A ladder of bounds on the lowest ¹Σ⁺, ³Σ⁺ and ³Π levels of Li₃H⁸⁺ (line with spacings R, 2R/3 and R, R = 1 bohr)

Two electrons move in the continuum around fixed nuclei: Li(1), Li(2), Li(3) and H lie on a line in that order, with spacings R, 2R/3 and R, where R = 1. In atomic units Ĥ = h₁ + h₂ + 1/r₁₂, with h = −∇²/2 − 3/r_Li(1) − 3/r_Li(2) − 3/r_Li(3) − 1/r_H. Energies omit the nuclear repulsion, 9/0.667 + 3/1 + 9/1 + 3/1.667 + 9/1.667 + 3/2.667 ≈ 33.82. The point group is C∞v, of whose rotations about the z axis only multiples of 45° are used to sort the states. In each of the sectors ¹Σ⁺ (totally symmetric), ³Σ⁺ and ³Π (transforming like x), the levels are E₀ ≤ E₁ ≤ …, with each multiplet counted once. Enclose E₀.

Bounds are rounded outwards (lower ones and ρ down, upper ones up). Percentage gaps come from the printed numbers.

The simplest bound unites the centres. With the hydrogen-like g_A = −∇²/2 − 10/r_A, h = (3/10)g_Li(1) + (3/10)g_Li(2) + (3/10)g_Li(3) + (1/10)g_H, so dropping the repulsion and filling each g's shells gives at least −100 for singlets (1s²) and −62.5 for triplets (1s 2s). The states of h below −2.27 are counted by the eigenvalues above 1 of its Birman–Schwinger kernel. Expanding that in 2024 Sturmians, with a bound on the rest, shows that eigenvalue number 32 is at most 0.981, so there are only 31: 11×σ + 6×π + 3×δ + φ. Gaussian orbitals |i⟩ approximate those, and 3×σ + 2×π more allow for correlation. Bounds on their residuals prove h ≥ Σ eᵢ|i⟩⟨i| − 2.27(1 − P), where P projects on all 38. These are the main ones used below, with their radius about the centre of charge, their mean inverse distance from each kind of centre (which shows where they sit) and their e:

orbital | √⟨r²⟩ | ⟨1/r_Li(1)⟩ | ⟨1/r_Li(2)⟩ | ⟨1/r_Li(3)⟩ | ⟨1/r_H⟩ | e
1σ | 0.558 | 0.88 | 2.78 | 2.27 | 0.72 | −13.113
2σ | 0.951 | 2.08 | 1.39 | 1.58 | 0.61 | −10.122
3σ | 1.01 | 1.86 | 1.81 | 1.60 | 0.72 | −8.414
1π | 0.997 | 0.80 | 1.28 | 1.12 | 0.61 | −6.662
4σ | 1.4 | 0.72 | 0.92 | 1.15 | 0.94 | −5.545
2π | 1.4 | 0.90 | 0.86 | 0.86 | 0.60 | −4.910
3π | 1.9 | 0.56 | 0.75 | 0.68 | 0.56 | −3.752

¹Σ⁺ has 14·15/2 (σ⊗σ) + 8·9/2 (π⊗π) + 3·4/2 (δ⊗δ) + 1·2/2 (φ⊗φ) = 148 configurations. ³Σ⁺ has 14·13/2 (σ⊗σ) + 8·7/2 (π⊗π) + 3·2/2 (δ⊗δ) = 122 configurations. ³Π has 14·8 (σ⊗π) + 8·3 (π⊗δ) + 3·1 (δ⊗φ) = 139 configurations. Without repulsion a configuration has its bare energy, the sum of its e. A state with an electron outside P is only known to lie above −13.113 − 2.27 = −15.383, a ceiling on every bound from these orbitals. Bazley's projection restores part of the repulsion: by Cauchy–Schwarz, 1/r₁₂ is at least the operator that is (Q r₁₂ Q)⁻¹ on a set Q of configurations and 0 elsewhere, so that replacement lowers every level.

Alone in Q, a configuration is lifted by 1/⟨r₁₂⟩, which is less than its true ⟨1/r₁₂⟩, while the others stay at their bare energies. The lowest few are:

sector | configuration | bare | ⟨r₁₂⟩ | bare + 1/⟨r₁₂⟩ | ⟨1/r₁₂⟩
¹Σ⁺ | (1σ)² | −13.113 − 13.113 = −26.226 | 0.6848 | −24.77 | 1.95
¹Σ⁺ | 1σ 2σ | −13.113 − 10.122 = −23.235 | 0.9273 | −22.16 | 1.51
¹Σ⁺ | 1σ 3σ | −13.113 − 8.414 = −21.527 | 1.007 | −20.53 | 1.60
¹Σ⁺ | (2σ)² | −10.122 − 10.122 = −20.244 | 1.085 | −19.32 | 1.39
³Σ⁺ | 1σ 2σ | −13.113 − 10.122 = −23.235 | 1.189 | −22.39 | 0.979
³Σ⁺ | 1σ 3σ | −13.113 − 8.414 = −21.527 | 1.119 | −20.63 | 1.05
³Σ⁺ | 1σ 4σ | −13.113 − 5.545 = −18.658 | 1.393 | −17.94 | 0.837
³Σ⁺ | 2σ 3σ | −10.122 − 8.414 = −18.536 | 1.518 | −17.88 | 0.809
³Π | 1σ 1π | −13.113 − 6.662 = −19.775 | 1.111 | −18.87 | 1.05
³Π | 1σ 2π | −13.113 − 4.910 = −18.023 | 1.424 | −17.32 | 0.822
³Π | 1σ 3π | −13.113 − 3.752 = −16.865 | 1.869 | −16.33 | 0.667
³Π | 2σ 1π | −10.122 − 6.662 = −16.784 | 1.307 | −16.02 | 0.893

With Q made of all configurations of the lowest orbitals (47 s in all), each sector's first two levels are bounded as follows:

orbitals | size of Q in ¹Σ⁺ | E₀ ≥ | E₁ ≥ | size of Q in ³Σ⁺ | E₀ ≥ | E₁ ≥ | size of Q in ³Π | E₀ ≥ | E₁ ≥
1 | 1 | −24.766 | −23.235 | 0 | −23.235 | −21.527 | 0 | −19.775 | −18.023
2 | 3 | −24.732 | −22.129 | 1 | −22.394 | −21.527 | 0 | −19.775 | −18.023
3 | 6 | −24.679 | −22.084 | 3 | −22.347 | −20.600 | 0 | −19.775 | −18.023
5 | 7 | −24.666 | −22.084 | 3 | −22.347 | −20.600 | 3 | −18.871 | −18.023
7 | 16 | −24.631 | −22.048 | 10 | −22.333 | −20.582 | 5 | −18.860 | −18.023
12 | 25 | −24.622 | −22.040 | 16 | −22.328 | −20.569 | 14 | −18.845 | −17.311
18 | 47 | −24.607 | −22.034 | 34 | −22.326 | −20.557 | 36 | −18.817 | −17.301
31 | 94 | −24.598 | −22.023 | 73 | −22.320 | −20.548 | 87 | −18.807 | −17.276
34 | 113 | −24.577 | −22.005 | 90 | −22.311 | −20.533 | 108 | −18.803 | −17.259
38 | 148 | −24.518 | −21.981 | 122 | −22.307 | −20.515 | 139 | −18.779 | −17.255

For a normalized ψ of K symmetrized correlated Gaussians, λ = ⟨Ĥ⟩ is an upper bound and r = (Ĥ − λ)ψ is the residual. If λ < ρ ≤ E₁, then (Ĥ − E₀)(Ĥ − ρ) ≥ 0, which gives Temple's E₀ ≥ λ − ‖r‖²/(ρ − λ). Even with half its kinetic energy, h is certified to stay above −18.9. So with T the electrons' kinetic energy and any s > 0, Ĥ + c ≥ (T + s)/2 for c = 37.8 + s/2. Dividing the product by Ĥ + c discounts the residual's short wavelengths, and gives the weighted bound E₀ ≥ λ − μ(ρ + c)/(ρ − λ) for a certified μ ≥ 2⟨r|(T + s)⁻¹|r⟩. Both norms are rounded up far enough to cover the rounding of λ.

¹Σ⁺ has ρ = −21.981, s = 5 and c = 40.3:

K | λ | ‖r‖² | μ | Temple's bound | weighted bound | seconds
4 | −24.016 | 47.0 | 0.557 | −47.2 | −29.031 | 0.1
8 | −24.253 | 36.1 | 0.235 | −40.2 | −26.148 | 0.3
16 | −24.345 | 22.0 | 0.0886 | −33.66 | −25.032 | 0.5
32 | −24.376 | 15.6 | 0.0187 | −30.89 | −24.520 | 1.2
64 | −24.3834 | 6.12 | 0.00259 | −26.94 | −24.4032 | 4.7
128 | −24.38429 | 2.78 | 0.000277 | −25.55 | −24.38641 | 14
256 | −24.384384 | 0.945 | 2.52×10⁻⁵ | −24.778 | −24.384577 | 51

In the last row ρ − λ = 2.403384, so the weighted bound subtracts 2.52×10⁻⁵·18.319/2.403384 ≤ 0.000193.

³Σ⁺ has ρ = −20.515, s = 5 and c = 40.3:

K | λ | ‖r‖² | μ | Temple's bound | weighted bound | seconds
4 | −21.656 | 54.5 | 0.815 | −69.5 | −35.789 | 0.2
8 | −22.051 | 43.1 | 0.413 | −50.2 | −27.371 | 0.4
16 | −22.221 | 28.0 | 0.119 | −38.7 | −23.602 | 0.8
32 | −22.263 | 15.7 | 0.0233 | −31.25 | −22.527 | 2.0
64 | −22.2727 | 6.85 | 0.00329 | −26.17 | −22.3098 | 5.3
128 | −22.27391 | 2.79 | 0.000342 | −23.87 | −22.27776 | 13
256 | −22.274031 | 1.08 | 3.93×10⁻⁵ | −22.889 | −22.274474 | 44

In the last row ρ − λ = 1.759031, so the weighted bound subtracts 3.93×10⁻⁵·19.785/1.759031 ≤ 0.000443.

³Π has ρ = −17.255, s = 10 and c = 42.8 (its Gaussians also reach ³Φ, which Bazley's bound puts above −15.383):

K | λ | ‖r‖² | μ | Temple's bound | weighted bound | seconds
4 | −18.481 | 28.8 | 0.344 | −42.0 | −25.649 | 0.3
8 | −18.658 | 19.1 | 0.122 | −32.3 | −20.880 | 0.8
16 | −18.722 | 11.7 | 0.0450 | −26.70 | −19.506 | 1.8
32 | −18.741 | 8.06 | 0.0109 | −24.17 | −18.929 | 3.7
64 | −18.7456 | 3.93 | 0.00217 | −21.39 | −18.7828 | 8.7
128 | −18.74645 | 1.74 | 0.000426 | −19.92 | −18.75375 | 19
256 | −18.74659 | 0.714 | 8.39×10⁻⁵ | −19.226 | −18.74803 | 76

In the last row ρ − λ = 1.49159, so the weighted bound subtracts 8.39×10⁻⁵·25.545/1.49159 ≤ 0.00144.

Here are the lower bounds together. In brackets is each one's gap to the best upper bound, relative to the ionization energy (the ion's ground energy, from a separate trial function, less this level's upper bound: −13.104 + 24.384 = 11.280 for ¹Σ⁺, −13.104 + 22.274 = 9.170 for ³Σ⁺, −13.104 + 18.746 = 5.642 for ³Π).

method | ¹Σ⁺ | ³Σ⁺ | ³Π
united centres | −100 (670%) | −62.5 (439%) | −62.5 (775%)
bare | −26.226 (16%) | −23.235 (10%) | −19.775 (18%)
Bazley, one configuration | −24.766 (3.4%) | −22.394 (1.3%) | −18.876 (2.3%)
Bazley, 38 orbitals | −24.518 (1.2%) | −22.307 (0.36%) | −18.779 (0.57%)
Temple | −24.778 (3.5%) | −22.889 (6.7%) | −19.226 (8.5%)
weighted | −24.384577 (0.0017%) | −22.274474 (0.0048%) | −18.74803 (0.026%)
E₀ ∈ | [−24.384577, −24.384384] | [−22.274474, −22.274031] | [−18.74803, −18.74659]

³Σ⁺ − ¹Σ⁺ is in [2.109910, 2.110546], and the first row whose bound on ³Σ⁺ proves that order is "bare". ³Π − ¹Σ⁺ is in [5.636354, 5.637987], and the first row whose bound on ³Π proves that order is "bare". Adding 33.825 for the centres puts ¹Σ⁺ above 9.440, at least 18.440 above separated ground-state Li²⁺ + Li²⁺ + Li³⁺ + H⁺ (−9/2 − 9/2 = −9). Adding 33.825 for the centres puts ³Σ⁺ above 11.550, at least 20.550 above separated ground-state Li²⁺ + Li²⁺ + Li³⁺ + H⁺. The lowest triplet is ³Σ⁺, as the same methods give ³Π ≥ −18.74803, ³Δ ≥ −16.504 and at least −15.383 in every other sector. The last trial functions have these means, which are not bounds (Σ runs over the electrons, and equivalent centres are averaged):

state | kinetic energy | r₁₂ | 1/r₁₂ | Σ1/r_Li(1) | Σ1/r_Li(2) | Σ1/r_Li(3) | Σ1/r_H
¹Σ⁺ | 9.797 | 0.772 | 1.703 | 1.848 | 5.237 | 4.399 | 1.436
³Σ⁺ | 10.583 | 1.27 | 0.909 | 3.165 | 3.940 | 3.716 | 1.304
³Π | 8.307 | 1.19 | 0.982 | 1.683 | 3.913 | 3.310 | 1.316